Is Seidl's plan optimal for five electrons with a softened Coulomb repulsion?

On a continuous line, the unit cells from x = 0 to 10 have constant densities ρ = A 0.9, B 0.9, C 0.9, D 0.7, E 0.4, F 0.3, G 0.3, H 0.2, J 0.2, K 0.2. Pairs at distance d repel with w = 1/√(d² + 12.25). V is the least mean repulsion of any plan, a joint distribution of the 5 positions with density ρ.

Bounds on V are rounded outwards (lower ones down, upper ones up), and percentages come from the printed numbers. Numbers after “at least” are rounded down, and those after “within” up, as is the constant κ.

With ∫xρ = 17 and ∫x²ρ ≈ 90.467, the mean d² of a pair is at most (1/2)(90.467 − 289/5) ≈ 16.33, which would need a fixed centre of mass. As w is falling and convex in d², V ≥ 1.870.

The running totals of ρ are 0.9, 1.8, 2.7, 3.4, 3.8, 4.1, 4.4, 4.6, 4.8, 5. Seidl's plan puts particles where they reach t, t + 1, t + 2, t + 3 and t + 4, for t uniform in (0, 1), moving linearly through
t | positions | repulsion, at the unrounded positions
0 | 0, 1.11, 2.22, 3.43, 5.67 | 2.267
0.1 | 0.11, 1.22, 2.33, 3.57, 6 | 2.242
0.4 | 0.44, 1.56, 2.67, 4, 7 | 2.173
0.6 | 0.67, 1.78, 2.89, 4.5, 8 | 2.090
0.7 | 0.78, 1.89, 3, 4.75, 8.5 | 2.051
0.8 | 0.89, 2, 3.14, 5, 9 | 2.014
0.9 | 1, 2.11, 3.29, 5.33, 9.5 | 1.974
1 | 1.11, 2.22, 3.43, 5.67, 10 | 1.935
Integrating over t gives V ≤ 2.11900. The plan would be optimal if w were convex in d, but w is concave below d ≈ 2.47. The tangent at d = 4.46 stays under w down to 0, and using it on that stretch makes w convex and gives V ≥ 2.05537. The two differ because neighbours come within 1.12.

A plan on cell centres becomes a continuous one, with the same distances, when all particles slide together across their cells. This one gives V ≤ 2.1218:
probability | cells | d | repulsion, rounded
0.1 | ABCDG | 1, 2, 3, 6, 1, 2, 5, 1, 4, 3 | 2.2501
0.2 | ABCEG | 1, 2, 4, 6, 1, 3, 5, 2, 4, 2 | 2.1947
0.1 | ABCFF | 1, 2, 5, 5, 1, 4, 4, 3, 3, 0 | 2.2211
0.2 | ABDDH | 1, 3, 3, 7, 2, 2, 6, 0, 4, 4 | 2.1385
0.1 | ABDDJ | 1, 3, 3, 8, 2, 2, 7, 0, 5, 5 | 2.0604
0.1 | ACCEJ | 2, 2, 4, 8, 0, 2, 6, 2, 6, 4 | 2.0567
0.1 | ACCEK | 2, 2, 4, 9, 0, 2, 7, 2, 7, 5 | 1.9891
0.1 | BBCFK | 0, 1, 4, 8, 1, 4, 8, 3, 7, 4 | 1.9733

For a lower bound, take any plan and round each coordinate up or down at random, independently and without bias, to a mesh of spacing h. That adds a variance of h²/6 on average, so if w″ ≤ κ the repulsion rises by at most κh²/6 for each pair, or 5κh²/3 in all. Here w″ peaks at d² = 18.375, and κ = 0.00473 suffices. Whatever the plan, each cell's weight goes equally to its ends, giving node occupations m. So for any potential u on the nodes, the rounded plan costs at least the mesh bound, Σmu + min(repulsion − Σu), minimized over all their configurations. For h = 1, with an optimal u rounded:
x = 0, 1, 2, 3, 4, 5, 6, 7, 8, 9, 10: m = 0.45, 0.9, 0.9, 0.8, 0.55, 0.35, 0.3, 0.25, 0.2, 0.2, 0.1; u = 0.3221, 0.4167, 0.4744, 0.4852, 0.4468, 0.3875, 0.3196, 0.2215, 0.136, 0.0647, 0
Rounded down, Σmu is 1.90785 and the minimum is 0.19644, with particles at 1, 2, 2, 6 and 6.

Finer meshes, with upper bounds from sliding plans across cells of side h (the best of which stands for V in gap/V), give
h | nodes | mesh bound | 5κh²/3, rounded up | V ≥ | V ≤ | gap/V | time
1 | 11 | 2.1042 | 0.0079 | 2.0963 | 2.1218 | 1.2% | 0.03 s
1/2 | 21 | 2.1112 | 0.0020 | 2.1092 | 2.1158 | 0.31% | 0.09 s
1/4 | 41 | 2.11311 | 0.00050 | 2.11261 | 2.11420 | 0.075% | 1 s

In the finest mesh plan, particles can coincide, and the centre of mass has variance 0.14, against 0.34 in Seidl's. A particle's mean distance to its nearest neighbour, by its cell, is (uncertified)
cell | A | B | C | D | E | F | G | H | J | K
Seidl's plan | 1.11 | 1.11 | 1.11 | 1.22 | 1.61 | 2.14 | 2.71 | 3.25 | 3.75 | 4.17
mesh plan | 1.23 | 0.61 | 0.59 | 0.56 | 1.75 | 1.12 | 2.69 | 3.72 | 4.03 | 4.47

The best of these bounds are 2.11261 ≤ V ≤ 2.11420, so Seidl's plan is too high by at least 0.22%. Changing the range in w = 1/√(d² + s), and taking the better of the mesh h = 1/4 and the bounds from Seidl's plan:
s | V ≥ | V ≤ | Seidl's plan | which is
1 | 3.7138 | 3.7193 | 3.7193 | within 0.15%, but not proved optimal
4 | 2.88878 | 2.89403 | 2.89484 | too high by at least 0.027%
30.25 | 1.53560 | 1.53622 | 1.54108 | too high by at least 0.31%
110.25 | 0.895305 | 0.895441 | 0.897336 | too high by at least 0.21%